Interstitial ordering on the triangular lattice, with a hard core, V₄, V₅, V₆ and V₇

The infinite triangular lattice consists of the integer points (x, y), with metric R² = x² + xy + y². Each site has an occupation n = 0 or 1, and H = Σ V nᵢnⱼ, counting each pair once, with couplings labelled by symmetry class. No two particles may form a pair of class 1, 2 or 3. The particles model guest atoms in one gallery of a layered host, ignoring any lower symmetry of the host.

class | R² | example | pairs per site
1 | 1 | (0,0) to (1,0) | 3
2 | 3 | (0,0) to (1,1) | 3
3 | 4 | (0,0) to (2,0) | 3
4 | 7 | (0,0) to (2,1) | 6
5 | 9 | (0,0) to (3,0) | 3
6 | 12 | (0,0) to (2,2) | 3
7 | 13 | (0,0) to (3,1) | 6

Bound the least energy per site E₀ at each filling θ from 0 to close packing, for (V₄, V₅, V₆, V₇) = (6, 4, −1, 3), (6, 5, 4, −3), (20, 11, 4, 5) and (3, 3, 3, 1).

With spatial averages θ = ⟨n⟩ and P = ⟨nᵢnⱼ⟩, the energy per site is E = 6V₄P₄ + 3V₅P₅ + 3V₆P₆ + 6V₇P₇. An inequality that holds in every state of a small cluster can be averaged over all the cluster's symmetry images. That makes it a linear constraint on these moments in any configuration, periodic or not. Below, a, b, c, … are the values on a cluster's sites, in order, and brackets give the classes of their pairs. Coexisting domains of two structures attain the chord between their points (θ, E). Kanamori's method proves a chord to be E₀ by writing E minus the chord as a sum of nonnegative terms.

For (6, 4, −1, 3), E = 36P₄ + 12P₅ − 3P₆ + 18P₇. A search of periodic cells suggests these structures, with moments (θ, P₄, P₅, P₆, P₇):
I: the empty lattice; (0, 0, 0, 0, 0); E = 0
II: particles only at (0,0), with periods (2,2), (−2,4) (12-site 2√3×2√3 cell); (1/12, 0, 0, 1/12, 0); E = −1/4
III: particles only where 2x − y ≡ 0 mod 8 (8-site cell); (1/8, 1/24, 0, 1/24, 0); E = 11/8
IV: particles only where 2x − y ≡ 0 mod 7 (7-site √7×√7 cell); (1/7, 1/14, 0, 0, 0); E = 18/7

On the 4-site cluster a (0,0), b (1,0), c (0,1), d (2,2) [ab, ac, bc excluded; bd, cd in class 4; ad in 6], the integer N = a+b+c−d has ⟨N⟩ = 2θ and ⟨N²⟩ = 4θ − 4P₄ − 2P₆, so N(N−1) ≥ 0 gives L₁ = θ − 2P₄ − P₆ ≥ 0.
Chord I–II is exact, as E + 3θ = 3L₁ + 42P₄ + 12P₅ + 18P₇ ≥ 0.
On the 12-site cluster a (0,−1), b (1,−1), c (2,−1), d (−1,0), e (0,0), f (1,0), g (2,0), k (−1,1), l (0,1), m (1,1), o (−1,2), p (0,2), add these lines, whose means follow the arrows:
  −(a + b + c + d + e + f + g + k + l + m + o + p) → −12θ
  ag + am + ao + bo + bp + cd + ck + cp + dm + dp + gk + go → 12P₄
  ap + co + dg → 3P₅
Over 30 allowed states the least sum is −1, so L₂ = 1 − 12θ + 12P₄ + 3P₅ ≥ 0.
Chord II–III is exact, as E − (39θ − 7/2) = 3L₁ + (7/2)L₂ + (3/2)P₅ + 18P₇ ≥ 0.
On a (1,−1), b (2,−1), c (0,0), d (1,0), e (2,0), f (0,1), g (1,1), k (2,1), l (0,2), m (1,2), add:
  −(a + b + c + d + e + f + g + k + l + m) → −10θ
  ak + al + bl + bm + ck + cm → 6P₄
  am → P₅
Over 18 allowed states the least sum is −1, so L₃ = 1 − 10θ + 6P₄ + P₅ ≥ 0.
Chord III–IV is exact, as E − (67θ − 7) = 3L₁ + 7L₃ + 5P₅ + 18P₇ ≥ 0.
On a (1,−1), b (0,0), c (3,0), d (0,1) [ab, ad, bd excluded; ac, cd in 4; bc in 5], N = a+b−c+d has ⟨N⟩ = 2θ and ⟨N²⟩ = 4θ − 4P₄ − 2P₅, so N(N−1) ≥ 0 gives L₄ = θ − 2P₄ − P₅ ≥ 0.
Also 1/7 − θ = (1/7)L₃ + (3/7)L₄ + (2/7)P₅, so IV is close-packed.

So at chemical potential μ the ground state has θ = 1/12 for −3 < μ < 39 and θ = 1/8 for 39 < μ < 67. A linear program at fixed θ also bounds E₀, starting from the range that the one-site moment leaves each term alone (Fréchet's inequalities). The table gives its bound at the θ of II, III and IV as larger clusters are admitted, and the worst gap there, relative to |E| = 18/7 of IV.

θ | 1/12 | 1/8 | 1/7 | gap
each term alone (Fréchet) | −1/4 | −3/8 | −3/7 | 117%
plus L on ≤ 4 sites | −1/4 | −3/8 | −3/7 | 117%
plus L on ≤ 10 sites | −1/4 | 11/8 | 18/7 | 0
plus L on ≤ 12 sites | −1/4 | 11/8 | 18/7 | 0

For (6, 5, 4, −3), E = 36P₄ + 15P₅ + 12P₆ − 18P₇. The candidates are:
I: θ = 0, E = 0
V: particles only where 3x − y ≡ 0 mod 13 (13-site √13×√13 cell); (1/13, 0, 0, 0, 1/26); E = −9/13
VI: particles only where 2x − y ≡ 0 mod 9 (9-site cell); (1/9, 1/54, 1/27, 0, 1/54); E = 8/9
IV: θ = 1/7, E = 18/7

On a (2,−1), b (0,0), c (1,0), d (2,0), e (0,1), f (1,3) [ab, ac, ad, ae, bc, bd, be, cd, ce, de excluded; df, ef in 4; cf in 5; af, bf in 7], L₅ = ⟨f(1−a)(1−b)(1−c)(1−d)(1−e)⟩ = θ − 2P₄ − P₅ − 2P₇ ≥ 0.
Chord I–V is exact, as E + 9θ = 9L₅ + 54P₄ + 24P₅ + 12P₆ ≥ 0.
On a (2,−1), b (0,0), c (1,0), d (2,0), e (3,0), f (0,1), g (1,1), k (2,1), l (−1,2), m (0,2), o (1,2), p (2,2), r (0,3), add:
  −(a + b + c + d + e + f + g + k + l + m + o + p + r) → −13θ
  am + ao + bk + bo + cp + cr + dl + dr + ef + em + fp + kl → 12P₄
  al + ap + be + br + er + lp → 6P₅
  ar + bp + el → 3P₆
Over 37 allowed states the least sum is −1, so L₆ = 1 − 13θ + 12P₄ + 6P₅ + 3P₆ ≥ 0.
On a (0,−1), b (1,−1), c (2,−1), d (−1,0), e (0,0), f (1,0), g (2,0), k (−1,1), l (0,1), m (1,1), o (2,1), p (−1,2), r (0,2), s (1,2), add:
  −(a + b + c + d + e + f + g + k + l + m + o + p + r + s) → −14θ
  ag + am + ap + bo + bp + br + cd + ck + cr + cs + dm + dr + eo + es + gk + gp + ks + op → 18P₄
  ar + bs + cp + dg + ko → 5P₅
  ao + ds → 2P₆
  as + do → 2P₇
Over 48 allowed states the least sum is −1, so L₇ = 1 − 14θ + 18P₄ + 5P₅ + 2P₆ + 2P₇ ≥ 0.
Chord V–VI is exact, as E − ((185/4)θ − 17/4) = (39/4)L₅ + (7/2)L₆ + (3/4)L₇ ≥ 0.
On a (2,−1), b (0,0), c (1,0), d (2,0), e (3,0), f (0,1), g (1,1), k (2,1), l (0,2), m (1,2), o (2,2), add:
  −(a + b + c + d + e + f + g + k + l + m + o) → −11θ
  al + am + bk + bm + co + ef + el + fo → 8P₄
  ao + be → 2P₅
  bo → P₆
Over 23 allowed states the least sum is −1, so L₈ = 1 − 11θ + 8P₄ + 2P₅ + P₆ ≥ 0.
Chord VI–IV is exact, as E − (53θ − 5) = 9L₅ + (7/2)L₆ + (3/2)L₈ ≥ 0.
So θ = 1/13 for −9 < μ < 185/4 and θ = 1/9 for 185/4 < μ < 53. At θ = 1/7 the linear program's bound, with Fréchet's inequalities always kept, drops from 18/7 to 0 without L₅. No other single L matters there.

For (20, 11, 4, 5), E = 120P₄ + 33P₅ + 12P₆ + 30P₇. The candidates are:
I: θ = 0, E = 0
VII: particles only at (0,0), with periods (4,0), (0,4) (16-site 4×4 cell); (1/16, 0, 0, 0, 0); E = 0
II: θ = 1/12, E = 1
VIII: particles only at (0,0), with periods (3,0), (0,3) (9-site 3×3 cell); (1/9, 0, 1/9, 0, 0); E = 11/3
III: θ = 1/8, E = 11/2
IV: θ = 1/7, E = 60/7

Chord I–VII is exact, as E = 120P₄ + 33P₅ + 12P₆ + 30P₇ ≥ 0.
On a (1,−1), b (2,−1), c (3,−1), d (0,0), e (1,0), f (2,0), g (3,0), k (−1,1), l (0,1), m (1,1), o (2,1), p (−1,2), r (0,2), s (1,2), t (2,2), u (0,3), add:
  −(a + b + c + d + e + f + g + k + l + m + o + p + r + s + t + u) → −16θ
  ag + ao + ap + ar + bk + br + bs + cd + cl + cs + ct + do + ds + et + eu + fk + fp + fu + gl + gr + ks + ku + lt + op → 24P₄
  as + bp + bt + cr + dg + du + gu + ko + pt → 9P₅
  bu + ck + dt + gp → 4P₆
  at + au + cp + cu + gk + kt → 6P₇
Over 80 allowed states the least sum is −1, so L₉ = 1 − 16θ + 24P₄ + 9P₅ + 4P₆ + 6P₇ ≥ 0.
Chord VII–II is exact, as E − (48θ − 3) = 3L₉ + 48P₄ + 6P₅ + 12P₇ ≥ 0.
Chord II–VIII is exact, as E − (96θ − 7) = L₂ + 6L₇ + 18P₇ ≥ 0.
On a (0,−1), b (1,−1), c (2,−1), d (3,−1), e (−1,0), f (0,0), g (1,0), k (2,0), l (3,0), m (−1,1), o (0,1), p (1,1), r (2,1), s (−1,2), t (0,2), u (1,2), v (−1,3), w (0,3), add:
  −2(a + d + e + l + v + w) − 3(b + c + m + r + s + u) − 4(f + g + k + o + p + t) → −54θ
  3(bt + ct + fr + fu + km + ks) + 2(ak + ap + br + bs + cm + cu + df + do + ep + et + fv + gv + gw + kw + lo + lt + mu + rs) + as + bl + ce + du + mw + rv → 60P₄
  2(at + bu + cs + dt + ek + fl + fw + kv + mr) → 18P₅
  ar + bv + cw + dm + eu + ls → 6P₆
  2(al + au + av + bw + cv + de + ds + dw + er + ew + lm + lv) → 24P₇
Over 128 allowed states the least sum is −4, so L₁₀ = 2 − 27θ + 30P₄ + 9P₅ + 3P₆ + 12P₇ ≥ 0.
Chord VIII–III is exact, as E − (132θ − 11) = L₂ + 6L₈ + 2L₁₀ + 6P₇ ≥ 0.
Chord III–IV is exact, as E − (172θ − 16) = 9L₃ + (5/2)L₆ + (9/2)L₈ + 30P₇ ≥ 0.
So θ = 1/16 for 0 < μ < 48, θ = 1/12 for 48 < μ < 96, θ = 1/9 for 96 < μ < 132 and θ = 1/8 for 132 < μ < 172.

For (3, 3, 3, 1), E = 18P₄ + 9P₅ + 9P₆ + 6P₇. The candidates are:
I: θ = 0, E = 0
VII: θ = 1/16, E = 0
IX: particles only where 4x − y ≡ 0, 7 mod 20 (20-site cell); (1/10, 1/40, 0, 0, 0); E = 9/20
IV: θ = 1/7, E = 9/7

Chord I–VII is exact, as E = 18P₄ + 9P₅ + 9P₆ + 6P₇ ≥ 0.
Chord VII–IX is exact, as E − (12θ − 3/4) = (3/4)L₉ + (9/4)P₅ + 6P₆ + (3/2)P₇ ≥ 0.
Chord IX–IV is exact, as E − ((39/2)θ − 3/2) = (3/2)L₆ + (9/2)P₆ + 6P₇ ≥ 0.
So θ = 1/16 for 0 < μ < 12 and θ = 1/10 for 12 < μ < 39/2.

The searches whose results were kept took 0.7 s, with candidate clusters and inequalities already listed.